A four-state model of the dipole moment μ_z of HSOH, bounded by hand

HSOH is a chain H–S–O–H′ with dihedral angle τ (0° is cis), with z pointing from S to O and H in the yz plane on the +y side. It has S–H = 1.36 Å, S–O = 1.69 Å, O–H′ = 0.97 Å, ∠HSO = 99°, ∠H′OS = 107° and τ = 92°. Take the Coulomb Hamiltonian Ĥ of 8 electrons (18 more are frozen) in 7 orbitals: 10a² 11a² 12a² 13a² of Hartree–Fock (RHF) in cc-pVDZ, and the span of their 3 most occupied MP2 natural virtuals. A is the dipole moment μ_z, Σqz over all charges q, about the centre of nuclear charge (in D).

Keep only the RHF determinant Φ and the normalized parts 13a² → 15a² of ĤΦ, 12a → 14a of AΦ and 11a 12a → 14a 16a of ĤΦ. In that order, rounding defines a finite model. With rows separated by semicolons, the energy above Φ's, in 0.01 Eh, is
H = [0, 6, 0, 9; 6, 101, 0, 0; 0, 0, 55, −4; 9, 0, −4, 177],
and A = −0.416 + 0.1B, with
B = [0, 0, 21, 0; 0, −19, 0, 0; 21, 0, 14, 2; 0, 0, 2, 16].
Enclose ⟨B⟩ in the lowest eigenvector ψ of H, whose eigenvalue is E₀. Bounds are rounded outwards.

The bounds on s² and 2sΔ, and the second proof's energy U, are rounded up before they are used. Widths and the percentage come from the printed numbers.

Without its first row and column, H has Gershgorin discs that start at 101, 55 − 4 = 51 and 177 − 4 = 173. By interlacing, its second eigenvalue is at least β = 51. The discs of B give −21 ≤ B ≤ 37. A trial vector with mean energy U and variance σ² is within an angle of ψ whose sine s obeys s² ≤ σ²/(σ² + (β − U)²). If B has mean b and variance Δ² in it, splitting ψ along and across it gives b − 2sΔ − s²(b + 21) ≤ ⟨B⟩ ≤ b + 2sΔ + s²(37 − b).

Φ itself has U = b = 0, σ² = 6² + 9² = 117 and Δ² = 21² = 441. So s² ≤ 117/(117 + 51²) ≈ 0.0431, 2sΔ ≤ 8.72, and ⟨B⟩ lies in [−10, 11].

First-order perturbation theory gives (1, −6/101, 0/55, −9/177), and 20 times that rounds to v = (20, −1, 0, −1). Then v·v = 402, Hv = (−15, 19, 4, 3) and Bv = (0, 19, 418, −16), so U = −322/402 ≈ −0.800995, σ² = 611/402 − U² ≈ 0.87831, b = −3/402 ≈ −0.007 and Δ² = 175341/402 − b² ≈ 436.2. So s² ≤ 0.87831/(0.87831 + 51.801²) ≈ 0.000328, 2sΔ ≤ 0.757, and ⟨B⟩ lies in [−0.8, 0.8].

Correcting each entry but the first by its residual over H_ii − U gives (20, −1 − 18.2/101.8, −4/55.8, −1 − 2.2/177.8), and 5 times that rounds to v = (100, −6, 0, −5). Then v·v = 10061, Hv = (−81, −6, 20, 15) and Bv = (0, 114, 2090, −80), so U = −8139/10061 ≈ −0.8089653, σ² = 7222/10061 − U² ≈ 0.063396, b = −284/10061 ≈ −0.028 and Δ² = 4387496/10061 − b² ≈ 436.1. So s² ≤ 0.063396/(0.063396 + 51.809²) ≈ 2.37×10⁻⁵, 2sΔ ≤ 0.204, and ⟨B⟩ lies in [−0.24, 0.18].

A second proof needs no gap. If H + λB − L is positive, its mean in ψ gives λ⟨B⟩ ≥ L − E₀ ≥ L − U, with U = −0.80896 from the last v. Each L is just under the lowest eigenvalue of H + λB, found numerically, at the best of 12 round λ of each sign. For λ = 0.01 and L = −0.81242 that matrix is [0.81242, 6, 0.21, 9; 6, 101.62242, 0, 0; 0.21, 0, 55.95242, −3.98; 9, 0, −3.98, 177.97242]. Eliminating from the last row up, exactly but shown rounded, leaves [0.357293, 6, 0.411267; 6, 101.62242, 0; 0.411267, 0, 55.863415], then [0.354266, 6; 6, 101.62242], and finally 0.354266 − 6²/101.62242 ≈ 1×10⁻⁵. All pivots are positive, so ⟨B⟩ ≥ (−0.81242 + 0.80896)/0.01 = −0.346.

For λ = −0.01 and L = −0.80891 that matrix is [0.80891, 6, −0.21, 9; 6, 101.99891, 0, 0; −0.21, 0, 55.66891, −4.02; 9, 0, −4.02, 177.64891]. Eliminating from the last row up, exactly but shown rounded, leaves [0.352954, 6, −0.00634; 6, 101.99891, 0; −0.00634, 0, 55.577942], then [0.352954, 6; 6, 101.99891], and finally 0.352954 − 6²/101.99891 ≈ 9×10⁻⁶. All pivots are positive, so ⟨B⟩ ≤ (−0.80891 + 0.80896)/(−0.01) = −0.005.

The second proof's interval is 1.2 times narrower than the first proof's best. Together they put ⟨B⟩ in [−0.24, −0.005], and this model's ⟨A⟩ in [−0.44, −0.4165] D. Diagonalization (uncertified) gives E₀ = −0.80988, a second eigenvalue of 54.9 against β = 51, and ⟨B⟩ = −0.175, of whose size the width is 134%. With all ¹A states of these orbitals, ⟨A⟩ would be −0.27; the bounds cover neither the truncation nor the rounding.